Three-photon Rabi model with a Kerr term: can a converged truncation be trusted?

A doublet (σz = ±1, σ₊ = σ₋† = |↑⟩⟨↓|) couples to an untruncated oscillator a. In units of a's quantum,
H = a†a + 1.5σz + 0.001875a†²a² + 0.05(a³ + a†³)(σ₊ + σ₋).
Among the states that H connects to |2,↓⟩ (two quanta), the lowest level seems to settle when a few are kept. Is that plateau the sector's ground energy?

Bounds are rounded outwards (lower ones down, upper ones up). Gaps and percentages come from the printed numbers.

a³σ₊ annihilates |2,↓⟩, and a†³σ₊ and a†³σ₋ alternately generate |2,↓⟩, |5,↑⟩, |8,↓⟩, |11,↑⟩, |14,↓⟩, …. In this chain d(n) = ⟨n|H|n⟩ and β(n) = ⟨n−1|H|n⟩², counting sites from 0.
|6j+2,↓⟩: d(2j) = (6j+2) − 1.5 + 0.001875(6j+2)(6j+1) = 0.0675j² + 6.03375j + 0.50375, β(2j) = 0.0025(6j+2)(6j+1)(6j).
|6j+5,↑⟩: d(2j+1) = (6j+5) + 1.5 + 0.001875(6j+5)(6j+4) = 0.0675j² + 6.10125j + 6.5375, β(2j+1) = 0.0025(6j+5)(6j+4)(6j+3).
Thus d = 0.50375, 6.5375, 6.605, 12.70625, 12.84125, 19.01, 19.2125, 25.44875, … and β = 0, 0.15, 0.84, 2.475, 5.46, 10.2, 17.1, 26.565, ….

Cut after sites 1, 2, 3, 4, 6 and 8, the chain gives the upper bounds 0.47899144, 0.47842060, 0.47840064, 0.47839986, 0.47839982 and 0.47839982.

Further along, a flat wave of alternating sign has about this energy:
n | (d(n) + d(n+1))/2 | β(n+1) | β(n+2) | mean d minus both √β
2 | 9.655625 | 2.475 | 5.46 | 5.75
4 | 15.925625 | 10.2 | 17.1 | 8.60
10 | 35.545625 | 98.175 | 126.54 | 14.4
20 | 70.945625 | 655.2 | 751.74 | 17.9
40 | 151.870625 | 4766.25 | 5120.64 | 11.3
100 | 475.645625 | 70235.4 | 72335.34 | −58.3
200 | 1285.270625 | 550870.65 | 559119.84 | −205
400 | 3917.020625 | 4363341.15 | 4396038.84 | −269
1000 | 19912.270625 | 67770352.65 | 67973595.84 | 3435

For any weight q > 0, a link can lower the energy by at most qψ(n)² + (β/q)ψ(n−1)², by a completed square. So H ≥ diag R, with R(n) = d(n) − q(n) − β(n+1)/q(n+1) and q(0) = 0. The weights q(2j) = 0.00125(6j+2)(6j+1) and q(2j+1) = 0.00125(6j+5)(6j+4) give, for n ≥ 1,
R(2j) = 0.0675j² + 6.03375j + 0.50375 − 0.00125(6j+2)(6j+1) − 2(6j+3) = 0.0225j² − 5.98875j − 5.49875,
R(2j+1) = 0.0675j² + 6.10125j + 6.5375 − 0.00125(6j+5)(6j+4) − 2(6j+6) = 0.0225j² − 5.96625j − 5.4875.
So the lowest energy is E ≥ R(266) = −404.

Now keep up to 415 sites exact. Positive Schur pivots on those sites prove each lower bound. With S = d(0) − E ≈ 289:
last site kept | lower (pivots) | upper (chain cut there) | gap/S | time
51 | −404 (tail) | 1 | 1.4 | 10 ms
100 | −404 (tail) | −36 | 1.3 | 20 ms
166 | −404 (tail) | −128 | 0.96 | 20 ms
243 | −404 (tail) | −224 | 0.62 | 30 ms
326 | −384 | −281 | 0.36 | 40 ms
414 | −288.4141 | −288.4117 | 8.3e-6 | 40 ms
(tail): set by the least R further out.

So the plateau is misleading: E lies at least 288.89 below 0.47839982. The last trial state peaks on site 330, |992,↓⟩, with ⟨a†a⟩ ≈ 995 and ⟨σz⟩ ≈ −5e-4, where the chain cut after site 8 has ⟨a†a⟩ ≈ 2.01 and ⟨σz⟩ ≈ −0.991 (uncertified). The first bound is short by 40% of S.